A strict-correlation bound on the ground state of three electrons hopping on 9 sites of a honeycomb lattice

A finite lattice model has three spin-½ electrons, at most two per site. Along two unit vectors at 60°, the sites are A (5,0), B (3,1), C (4,1), D (1,2), E (2,2), F (2,3), G (3,3), H (0,4), J (1,4):

        A
     B C
  D E
     F G
  H J

The Coulomb pair energy 120/r is rounded to w = 120, 69, 60, 45, 40, 35, 33, 30, 26 at squared distances r² = 1, 3, 4, 7, 9, 12, 13, 16, 21. A pair on one site has w = 240. A neutralizing background, −(1/3)Σ_j w_ij, gives the rounded site energies v = A −217, B −277, C −265, D −251, E −304, F −302, G −254, H −234, J −264. With n_i counting the particles on site i, the Hamiltonian is Ĥ = T + Σ v_i n_i + W, where W is the total repulsion and T hops with amplitude −t = −50 along the bonds AC, BC, BE, DE, EF, FG, FJ, HJ. E₀ is its lowest eigenvalue.

Bounds are rounded outwards (lower ones down, upper ones up). Gaps come from the printed numbers.

The pair energies are
    A   B   C   D   E   F   G   H   J
A 240  69 120  35  45  40  45  26  30
B     240 120  69 120  69  60  40  45
C         240  45  69  60  69  33  40
D             240 120  69  45  69  60
E                 240 120  69  60  69
F                     240 120  69 120
G                         240  45  69
H                             240 120
J                                 240

Upper bounds. Without hopping, the best configuration (list of occupied sites) is CEJ, with repulsion 69 + 40 + 69 = 178 and site energy −833, so E₀ ≤ −655. A trial vector from diagonalizing 324 states of least |S_z| gives E₀ ≤ −874.10, with ⟨n⟩ = A 0.24, B 0.30, C 0.52, D 0.16, E 0.53, F 0.53, G 0.12, H 0.17, J 0.43. Gaps are relative to the 219.10 that hopping gains.

Lower bounds. For any potential u, Ĥ = (T + Σ (v_i + u_i) n_i) + (W − Σ u_i n_i). The first part describes free fermions, and is at least the sum of its lowest filled levels, which are rounded down here. The second is classical, and is at least its minimum over the 156 configurations.
1. Take u = 0. The filled levels sum to −2·394.59 − 344.17 = −1133.35. The classical minimum is 116, at AGH. So E₀ ≥ −1017.35 (gap 65%).
2. Take u = −v, which leaves bare hopping. The filled levels sum to −2·105.60 − 74.82 = −286.02. The classical minimum is 178 − 833 = −655, at CEJ. So E₀ ≥ −941.02 (gap 31%).
3. Take the mean field of the trial occupations, Σ_{j≠i} w_ij ⟨n_j⟩ + 120⟨n_i⟩, rounded and shifted: u = (0, 75, 49, 30, 92, 92, 39, 7, 47). The filled levels sum to −2·317.99 − 289.03 = −925.01. The classical minimum is 178 − 188 = −10, at CEJ. So E₀ ≥ −935.01 (gap 28%).
4. Maximize over u, which is Kohn–Sham theory with the strictly correlated functional, and round: u = (0, 68, 35, 29, 95, 104, 58, 0, 42). The filled levels sum to −2·316.22 − 294.47 = −926.91. The classical minimum is 178 − 172 = 6, at ABF (tied with AEF, AEG, BDF, BFH, BGJ, CDF and CEJ). So E₀ ≥ −920.91 (gap 21%).

Before u is rounded, mixtures of the free ground states and of the classical minima share one density, A 0.17, B 0.42, C 0.49, D 0.15, E 0.53, F 0.47, G 0.09, H 0.23, J 0.45 (uncertified). The determinant of the filled levels is itself a trial state, with energy at most −846.3. The gap of 46.81 has two sources: the trial vector lies 15.24 above step 4's sum of levels and 31.57 above its classical minimum. Eight of the vector's likeliest configurations are
configuration | repulsion W | Σu | W − Σu above its minimum | probability
CEJ | 69 + 40 + 69 = 178 | 172 | 0 | 0.104
CEF | 69 + 60 + 120 = 249 | 234 | 9 | 0.086
CFJ | 60 + 40 + 120 = 220 | 181 | 33 | 0.050
AEJ | 45 + 30 + 69 = 144 | 137 | 1 | 0.046
AEF | 45 + 40 + 120 = 205 | 199 | 0 | 0.044
BEJ | 120 + 45 + 69 = 234 | 205 | 23 | 0.037
CEH | 69 + 33 + 60 = 162 | 130 | 26 | 0.036
CDF | 45 + 60 + 69 = 174 | 168 | 0 | 0.035

Changing the hopping, with u optimized anew and each gap relative to that hopping's gain:
t | E₀ ≥, with u = 0 | E₀ ≥, best u | E₀ ≤ | gap
2 | −795.9 | −659.56 | −656.13 | 304%
8 | −810.2 | −688.74 | −670.82 | 113%
20 | −859.7 | −753.92 | −721.31 | 49%
50 | −1017.4 | −920.91 | −874.10 | 21%
80 | −1184.4 | −1090.26 | −1037.66 | 14%
200 | −1865.4 | −1773.67 | −1713.60 | 5.7%